The Hartree–Fock weight in iminoborane, from energy moments

Iminoborane, HBNH, is linear, in the order H–B–N–H′ along z. It has B–H = 1.18 Å, B–N = 1.24 Å and N–H′ = 1.00 Å. Ĥ is the Coulomb Hamiltonian of 8 electrons (6 more are frozen) in 9 orbitals: 4σ² 5σ² 1π⁴ of Hartree–Fock (RHF) in cc-pVDZ, and the 5 virtual combinations closest to the STO-3G space. Its rounded integrals define a finite-basis problem, not the continuum one. Energies are in mEh, with totals counted from E(RHF) = −80.300 Eh. The Fock levels are 4σ −730 (57% on N), 5σ −606, 1π −421 (72% on N), 2π 336 (73% on B), 6σ 464 (40% on B), 7σ 627 (39% on H′) and 8σ 1262 (53% on B). Percentages are uncertified weights of orbitals on atoms and, below, of vectors in excitations i → a of the RHF determinant (only the largest are listed).

ψ is the lowest of 1436 ¹A₁ states (in C₂v), with energy E₀. Bound w = |⟨Φ|ψ⟩|², for the RHF determinant Φ, from its Lanczos coefficients a_k (diagonal) and b_k, which encode its energy moments, and a sharp floor under the second level. Bounds are rounded outwards. Widths are taken from the printed bounds; other table entries, intermediate steps and diagnostics use unrounded values.

As exceptions, (V/D)², the share of the variance and the share of the slack come from the printed numbers.

The second ¹A₁ level (93% 1π → 2π), rounded down, is β = 277. A verified Cholesky factorization of Ĥ − β plus a rank-one term proves that only ψ lies below it (this step needs the whole matrix, and is not timed below). So w is Φ's whole weight below 277. These are the heaviest excitations in ψ, each with the norm V and mean energy D of its part of ĤΦ, and the first-order weight (V/D)² (all uncertified):
excitation | coupling V | energy D | (V/D)² | weight in ψ
1π² → 2π² | 238 | 1291 | 0.034 | 0.034
4σ 1π → 2π 8σ | 155 | 2393 | 0.0042 | 0.0028
1π → 2π | 0 | – | 0 | 0.0028
5σ² → 6σ² | 70 | 1604 | 0.0019 | 0.0025
5σ² → 6σ 7σ | 75 | 2041 | 0.0014 | 0.0025

Their V² make up 57% of the variance, b₁² = 399.17². With a₁ = 0, Cantelli's inequality gives w ≥ 277²/(277² + 399.17²) ≈ 0.325. Next, a₂ = 1991.25, so the Ritz values are 995.625 ∓ √(995.625² + 399.17²) = −77.04 and 2068.29. As E₀ is below the first, averaging (Ĥ − 2068.29)² in Φ gives w ≤ (399.17² + 2068.29²)/2145.33² ≈ 0.965 (Gauss). For the other side, the pivots of the Lanczos matrix minus β start from d₁ = −277, with d₂ = 1991.25 − 277 + 399.17²/277 = 2289.5. Closing the chain with a* = β + b₂²/d₂ = 277 + 949.73²/2289.5 = 671.0 makes β an eigenvalue, with the levels −152.1, 277 and 2537.3 (Gauss–Radau) and the lowest eigenvector (1, −0.3811, 0.4397). No spectrum with these moments has less weight below β (Chebyshev–Markov–Stieltjes), so w ≥ 1/(1 + 0.3811² + 0.4397²) ≈ 0.747.

Repeating this for 10 steps (8 ms to find a_k and b_k), the lowest levels also enclose E₀ (Lehmann, Ritz). The last column uses the uncertified w = 0.93686:
k | a_k | b_k | d_k | a* | E₀ ≥ | E₀ ≤ | w ≥ | w ≤ | width/(1 − w)
1 | 0 | 399 | −277 | −298 | −575.3 | 0 | 0.325 | 1 | 11
2 | 1991 | 950 | 2289 | 671 | −152.2 | −77.0 | 0.747 | 0.965 | 3.5
3 | 3144 | 1602 | 2473 | 1315 | −108.0 | −88.4 | 0.873 | 0.950 | 1.2
4 | 4066 | 1956 | 2751 | 1668 | −97.9 | −91.6 | 0.913 | 0.943 | 0.48
5 | 4620 | 2130 | 2951 | 1815 | −94.9 | −92.7 | 0.928 | 0.940 | 0.19
6 | 4715 | 2254 | 2901 | 2029 | −93.90 | −93.08 | 0.9333 | 0.9385 | 0.082
7 | 4658 | 2215 | 2630 | 2142 | −93.59 | −93.25 | 0.9353 | 0.9377 | 0.038
8 | 4395 | 2070 | 2253 | 2180 | −93.48 | −93.33 | 0.9361 | 0.9373 | 0.019
9 | 4893 | 2133 | 2713 | 1955 | −93.424 | −93.369 | 0.93650 | 0.93700 | 0.0079
10 | 4747 | 2146 | 2792 | 1926 | −93.403 | −93.381 | 0.93670 | 0.93691 | 0.0033

At k = 3, 83% of the slack is in the lower bound, whose spectrum puts 0.091 at 277. The true second level has no weight, and the heaviest excited levels have 0.0080 at 492 (78% 1π → 2π), 0.014 at 985 (53% 1π² → 2π²) and 0.0045 at 1046 (51% 1π² → 6σ²), uncertified. Lowering β to 92 or −19 would leave w ≥ 0.725 or 0.311. Knowing E₀ = −93.39 would give Eckart's w ≥ 277/370.39 ≈ 0.747, and Gordon's w ≤ 1/(1 + (93.39/399.17)²) ≈ 0.949, and then [0.907, 0.941] at k = 2, [0.9289, 0.9382] at k = 3 and [0.9342, 0.9375] at k = 4.

Varying B–N, with new orbitals each time:
B–N | b₁ | a₂ | b₂ | β | w ≥ (Cantelli) | w at k = 2 | w later | heaviest excitation
1.10 Å | 397 | 2090 | 958 | 375 | 0.471 | [0.824, 0.968] | [0.9459, 0.9482] at k = 6 | 2.7% 1π² → 2π²
1.24 Å | 399 | 1991 | 950 | 277 | 0.325 | [0.747, 0.965] | [0.9353, 0.9377] at k = 7 | 3.4% 1π² → 2π²
1.50 Å | 405 | 1788 | 945 | 135 | 0.100 | [0.508, 0.956] | [0.9045, 0.9074] at k = 9 | 4.7% 1π² → 2π²
1.70 Å | 410 | 1638 | 964 | 50 | 0.014 | [0.261, 0.948] | [0.8680, 0.8710] at k = 11 | 5.9% 1π² → 2π²
2.00 Å | 417 | 1462 | 1016 | −51 | none | [0.025, 0.935] | [0.7887, 0.7918] at k = 14 | 8.0% 1π² → 2π²

So w falls at each step from 1.10 Å to 2.00 Å.